Is Seidl's plan optimal for three electrons with a softened Coulomb repulsion?

On a continuous line, the unit cells from x = 0 to 6 have constant densities ρ = A 0.2, B 0.2, C 0.3, D 0.5, E 0.9, F 0.9. Pairs at distance d repel with w = 1/√(d² + 1). V is the least mean repulsion of any plan, a joint distribution of the 3 positions with density ρ.

Bounds on V are rounded outwards (lower ones down, upper ones up), and percentages come from the printed numbers. Numbers after “at least” are rounded down, and those after “within” up, as is the constant κ.

With ∫xρ = 11.9 and ∫x²ρ = 54.20, the mean d² of a pair is at most (54.20 − 141.61/3) ≈ 7.00, which would need a fixed centre of mass. As w is falling and convex in d², V ≥ 1.060.

The running totals of ρ are 0.2, 0.4, 0.7, 1.2, 2.1, 3. Seidl's plan puts particles where they reach t, t + 1 and t + 2, for t uniform in (0, 1), moving linearly through
t | positions | repulsion, at the unrounded positions
0 | 0, 3.6, 4.89 | 1.081
0.1 | 0.5, 3.8, 5 | 1.147
0.2 | 1, 4, 5.11 | 1.222
0.4 | 2, 4.22, 5.33 | 1.367
0.7 | 3, 4.56, 5.67 | 1.561
1 | 3.6, 4.89, 6 | 1.667
Integrating over t gives V ≤ 1.408073. The plan would be optimal if w were convex in d, but w is concave below d ≈ 0.707. The tangent at d = 1.28 stays under w down to 0, and using it on that stretch makes w convex and gives V ≥ 1.405588. The two differ because neighbours come within 1.12.

A plan on cell centres becomes a continuous one, with the same distances, when all particles slide together across their cells. This one gives V ≤ 1.476:
probability | cells | d | repulsion, rounded
0.1 | ADE | 3, 4, 1 | 0.3162 + 0.2425 + 0.7071 = 1.2658
0.1 | ADF | 3, 5, 2 | 0.3162 + 0.1961 + 0.4472 = 0.9595
0.2 | BEF | 3, 4, 1 | 0.3162 + 0.2425 + 0.7071 = 1.2658
0.3 | CEF | 2, 3, 1 | 0.4472 + 0.3162 + 0.7071 = 1.4705
0.3 | DEF | 1, 2, 1 | 0.7071 + 0.4472 + 0.7071 = 1.8614

For a lower bound, take any plan and round each coordinate up or down at random, independently and without bias, to a mesh of spacing h. That adds a variance of h²/6 on average, so if w″ ≤ κ the repulsion rises by at most κh²/6 for each pair, or κh²/2 in all. Here w″ peaks at d² = 1.5, and κ = 0.203 suffices. Whatever the plan, each cell's weight goes equally to its ends, giving node occupations m. So for any potential u on the nodes, the rounded plan costs at least the mesh bound, Σmu + min(repulsion − Σu), minimized over all their configurations. For h = 1, with an optimal u rounded:
x = 0, 1, 2, 3, 4, 5, 6: m = 0.1, 0.2, 0.25, 0.4, 0.7, 0.9, 0.45; u = 0, 0.12, 0.325, 0.669, 1.06, 1.06, 0.716
Rounded down, Σmu is 2.3910 and the minimum is −0.9746, with particles at 4, 5 and 6.

Finer meshes, with upper bounds from sliding plans across cells of side h (the best of which stands for V in gap/V), give
h | nodes | mesh bound | κh²/2, rounded up | V ≥ | V ≤ | gap/V | time
1 | 7 | 1.416 | 0.102 | 1.314 | 1.476 | 12% | 0.01 s
1/2 | 13 | 1.411 | 0.026 | 1.385 | 1.429 | 3.1% | <0.01 s
1/4 | 25 | 1.4071 | 0.0064 | 1.4007 | 1.4149 | 1.0% | 0.01 s
1/8 | 49 | 1.40827 | 0.00159 | 1.40668 | 1.40911 | 0.17% | 0.03 s
1/16 | 97 | 1.40809 | 0.00040 | 1.40769 | 1.40843 | 0.053% | 0.1 s
1/32 | 193 | 1.408066 | 0.000100 | 1.407966 | 1.408174 | 0.015% | 0.6 s

The best of these bounds are 1.407966 ≤ V ≤ 1.408073, so Seidl's plan is within 0.0076%, but not proved optimal. Changing the range in w = 1/√(d² + s), and taking the better of the mesh h = 1/16 and the bounds from Seidl's plan:
s | V ≥ | V ≤ | Seidl's plan | which is
0.25 | 1.6137 | 1.6138 | 1.6138 | optimal, as the tangent at d = 0.64 leaves w unchanged at all its distances
2.25 | 1.207603 | 1.207916 | 1.208280 | too high by at least 0.030%
9 | 0.80227 | 0.80235 | 0.80814 | too high by at least 0.72%